The Ising ferromagnet in a field on a two-dimensional net with coordination 4, 5 and 6, from its Lee–Yang zeros

The infinite net has sites A to E in each cell (r₁,r₂). The bonds are A–C, A–C(0,−1), A–D, A–D(0,−1), B–B(0,1), B–D, B–D(0,−1), B–E, B–E(0,−1), C–C(0,1), C–E(−1,0), E–E(0,1) and their translates, where a bare letter means cell 0. Relative to all spins up, each bond of unlike spins has weight u = e^(−2βJ) = 3/5, and each down spin z = e^(−2βh) = 1/2. Bound p = lim (ln Z)/N per site.

Bounds are rounded outwards (lower ones down, upper ones up), and the table's gaps come from the printed numbers.

By Lee and Yang all zeros lie at z = e^(iθ), so p is the mean of g(x) = ½ ln(1/4 + (1/2)x) over x = 2 − 2cos θ in [0, 4], and g's derivatives alternate in sign. The cluster expansion p = Σ bₖzᵏ gives cₖ = ⟨cos kθ⟩ = −k bₖ, and then ⟨x⟩ = 2 − 2c₁, ⟨x²⟩ = 6 − 8c₁ + 2c₂, and so on.

A cell has two sites of coordination 4, two sites of coordination 5 and one site of coordination 6, twelve bonds, four triangles and six four-rings. Expanding the density of down spins on Weitz's tree of self-avoiding walks gives, per cell of five sites:
5b₁ = 2u⁴ + 2u⁵ + u⁶, so c₁ ≈ −0.09228
5b₂ = 2u⁶ + 2u⁷ + 2u⁸ − 5u¹⁰ − 2u¹¹ − (3/2)u¹², so c₂ ≈ −0.05685
5b₃ = 3u⁸ + 5u⁹ + 3u¹⁰ − u¹¹ − (37/3)u¹² − 17u¹³ − 6u¹⁴ + (23/3)u¹⁵ + 10u¹⁶ + 6u¹⁷ + (10/3)u¹⁸, so c₃ ≈ −0.04159
5b₄ = u⁹ + 7u¹⁰ + 11u¹¹ + 5u¹² − 8u¹³ − 39u¹⁴ − 54u¹⁵ − 30u¹⁶ + 29u¹⁷ + 96u¹⁸ + 63u¹⁹ + (9/2)u²⁰ − 22u²¹ − 36u²² − 20u²³ − (35/4)u²⁴, so c₄ ≈ −0.03667
5b₅ = 2u¹⁰ + 3u¹¹ + 16u¹² + 29u¹³ − 3u¹⁴ − 45u¹⁵ − 98u¹⁶ − 168u¹⁷ − 123u¹⁸ + 130u¹⁹ + (2282/5)u²⁰ + 452u²¹ + 49u²² − 354u²³ − 433u²⁴ − (1173/5)u²⁵ − 30u²⁶ + 118u²⁷ + 139u²⁸ + 70u²⁹ + (126/5)u³⁰, so c₅ ≈ −0.03344
The next cₖ are about −0.0297, −0.0277, −0.0262, −0.0250.

For k = 0, 1, …, the moments mₖ = ⟨xᵏ⟩ begin 1, 170668/78125, then about 6.62449, 22.1692, 77.7430, 280.187. The means of (4 − x)xᵏ begin 141832/78125, then about 2.11371, 4.32879, 10.9337, 30.7852. These means, and the rules and series below, use the unrounded cₖ.

A Gauss, Radau or Lobatto rule replaces the spectrum by a few weighted nodes with the same moments up to order K, fixing none, one or both ends of x's range as nodes. The others are the roots of a polynomial that is orthogonal under the weight which vanishes at those ends. The rule integrates a Hermite interpolant of g, whose remainder has one sign, so rules with a node at 0 give lower bounds and the others upper bounds.
K = 1: Lobatto gives 0.4539 g(0) + 0.5461 g(4) ≈ −0.315 + 0.221, so p ≥ −0.094.
   Gauss gives g(2.185), so p ≤ 0.148.
K = 2: Radau gives 0.2796 g(0) + 0.7204 g(3.032) ≈ −0.194 + 0.205, so p ≥ 0.011.
   Radau gives 0.64021 g(1.1643) + 0.3598 g(4) ≈ −0.0588 + 0.1459, so p ≤ 0.088.
K = 3: Lobatto gives 0.195836 g(0) + 0.5287315 g(2.047958) + 0.27543 g(4) ≈ −0.13574 + 0.06401 + 0.11168, so p ≥ 0.039.
   Gauss, from the roots of x² − 4.1559x + 2.4542, gives 0.4610 g(0.7128) + 0.5390 g(3.443) ≈ −0.115 + 0.183, so p ≤ 0.068.
K = 4: Radau, from the roots of x² − 5.054x + 5.177, gives 0.14707 g(0) + 0.41317 g(1.428) + 0.43976 g(3.626) ≈ −0.102 − 0.008 + 0.159, so p ≥ 0.049.
   Radau, from the roots of x² − 3.1554x + 1.2894, gives 0.3554 g(0.4824) + 0.4259 g(2.673) + 0.2187 g(4) ≈ −0.126 + 0.098 + 0.089, so p ≤ 0.061.

Gaps are relative to the last row's midpoint, p ≈ 0.0559.
K | p ≥ | p ≤ | gap/p
5 | 0.0533 | 0.0579 | 8.2%
6 | 0.0548 | 0.0568 | 3.6%
7 | 0.05542 | 0.05625 | 1.5%
8 | 0.05568 | 0.05605 | 0.66%
9 | 0.05579 | 0.05597 | 0.32%
These rules and 9 exact moments took 5 s. Up to K = 1 the lower rules don't beat the trivial p ≥ 0. The cluster expansion begins with about 0.04614 + 0.007107 + 0.001733 + 0.0005730 ≈ 0.05555. Over a range of z, until the bounds grow wide, K = 8 gives:
z | p ≥ | p ≤
1/10 | 0.009526 | 0.009527
1/4 | 0.025105 | 0.025107
1/2 | 0.05568 | 0.05605
3/4 | 0.090 | 0.103

The magnetization is M = ⟨(3/4)/(1/4 + (1/2)x)⟩. That function's derivatives have the opposite signs, so the K = 9 rules swap sides and give 0.8591 ≤ M ≤ 0.8623. Using only |cₖ| ≤ 1 beyond order 9 would leave a gap of 0.00036 in p, 2.0 times the one in the row K = 9.